Certifying the spin gap of the pentadienyl radical in the Pariser–Parr–Pople model

The molecule is C₅H₇, with the SMILES [CH2]C=CC=C. Its five carbons, numbered in that order, have one π orbital each, and the four bonds are 1–2–3–4–5. The Hamiltonian is H = −t Σ hᵢⱼ + U Σ nᵢ↑nᵢ↓ + Σ Vᵢⱼ(nᵢ − 1)(nⱼ − 1), where hᵢⱼ = Σσ (c†ᵢσ cⱼσ + h.c.) hops along a bond. Here t = 2.4 eV and U = 11.26 eV. The geometry is idealized as flat, with bonds of 1.4 Å and 120° angles; 1–2–3–4 and 2–3–4–5 are trans. The last sum has each pair of atoms once. At r Å apart, Vᵢⱼ is Ohno's form U/√(1 + (Ur/14.4)²) rounded to 0.01 eV, which at the shortest distances gives 7.59 eV at 1.40 Å, 5.25 eV at 2.425 Å and 3.67 eV at 3.704 Å.

For five π electrons in this finite lattice model, E(S) is the lowest energy with total spin S. Which spin lies lowest, and by how much?

Bounds are rounded outwards (lower ones down, upper ones up, after a tiny safety margin that can shift even round values). Gaps and percentages come from the rounded numbers.

The Hückel levels are ±4.157, ±2.400 and 0 eV, so five free electrons leave an open shell, with one in the orbital at 0 eV. That level is spanned by |1⟩ − |3⟩ + |5⟩. Atoms 1, 3 and 5 form one sublattice, against two in the other, so Ovchinnikov's rule suggests S = 1/2.

S | multiplets | free electrons | E(S) ≤ (numerical eigenvector)
1/2 | 75 | −13.11 | −9.145
3/2 | 24 | −8.31 | −5.622
5/2 | 1 | 0.00 | 0.001

The trial states suggest Δ = E(3/2) − E(1/2) ≈ 3.523 eV, but a positive lower bound on Δ needs a lower bound on E(3/2) above −9.145 eV. We minimize ⟨H⟩ over moments for which ⟨A†B⟩ is a positive semidefinite matrix, and verify the dual solution in interval arithmetic. The sector enters as ⟨A†Z⟩ = 0 for Z = Σnᵢ − 5 and the total Sᶻ − S and S⁺, which annihilate a multiplet's top state. Operators that lead to an impossible sector are set to annihilate the state. Moments are averaged over particle–hole conjugation and the symmetry (1↔5, 2↔4). Rung 0 draws A and B from 1, cᵢσ, nᵢ, nᵢ↑nᵢ↓, cᵢ↑cᵢ↓ and the spins Sᵢ, and each later rung adds a family, all together with adjoints, spin-rotated images and i ↔ j.

rung | added | moments | seconds | E(1/2) ≥ | E(3/2) ≥ | Δ ≥ | Δ ≤
0 | – | 52 and 52 | 0.1 | −13.114 | −8.314 | 0.831 | 7.492
1 | nᵢ↓cᵢ↑ on the 5 atoms | 68 and 68 | 0.1 | −10.206 | −6.635 | 2.510 | 4.584
2 | c†c and cc on all 10 pairs (the D, Q and G conditions) | 175 and 175 | 0.4 | −9.171 | −5.623 | 3.522 | 3.549

Rung 0 is the first to prove Δ > 0, and the last bracket is 0.77% as wide as the expected gap. For the other spins, a certified diagonalization gives E(5/2) ≥ −0.001 eV. So the ground state is a doublet, as the sublattice count suggested, and these bounds put every other spin at least 3.522 eV higher. Here the sectors are small enough for verified Cholesky factorizations of H − E. With the numerical eigenvectors they give −9.1451 ≤ E(1/2) ≤ −9.1450 eV and −5.6226 ≤ E(3/2) ≤ −5.6225 eV, so 3.5224 ≤ Δ ≤ 3.5226 eV. The differences of each rung's two lower bounds, 3.571 and 3.548 eV from rung 1 on, are only estimates. At rung 2, a rotation-invariant mixture with only ⟨S²⟩ ≥ 15/4 has 79 moments and gives E(3/2) ≥ −5.823 eV, a loss of 0.200 eV. Keeping Sᶻ = 3/2 but dropping the condition on S⁺ gives −5.623 eV, with no loss at these digits.

Some uncertified moments at rung 2, beside the symmetry-averaged trial states', are:

moment | S = 1/2, optimum | S = 1/2, trial | S = 3/2, optimum | S = 3/2, trial
⟨Sᶻ₁⟩ | 0.208 | 0.206 | 0.448 | 0.448
⟨Sᶻ₂⟩ | −0.070 | −0.069 | 0.248 | 0.248
⟨Sᶻ₃⟩ | 0.224 | 0.227 | 0.109 | 0.109
⟨h₁₂⟩ | 1.497 | 1.506 | 0.438 | 0.438
⟨h₂₃⟩ | 1.050 | 1.046 | 1.141 | 1.141
electrons per orbital at −4.157 | 1.954 | 1.955 | 1.868 | 1.868
electrons per orbital at −2.400 | 1.895 | 1.897 | 1.076 | 1.076
electrons per orbital at 0.000 | 1.000 | 1.000 | 1.000 | 1.000
electrons per orbital at 2.400 | 0.105 | 0.103 | 0.924 | 0.924
electrons per orbital at 4.157 | 0.046 | 0.045 | 0.132 | 0.132

For the plain Hubbard model on the same graph, in units of t, the first rungs give these lower bounds on Δ.

model | E(1/2) ≤ | E(3/2) ≤ | difference | rung 1 | rung 2
Hubbard, U = 1t | −4.402 | −2.775 | 1.627 | 1.577 | 1.626
Hubbard, U = 2t | −3.554 | −2.225 | 1.329 | 1.196 | 1.328
Hubbard, U = 4t | −2.417 | −1.500 | 0.917 | 0.704 | 0.916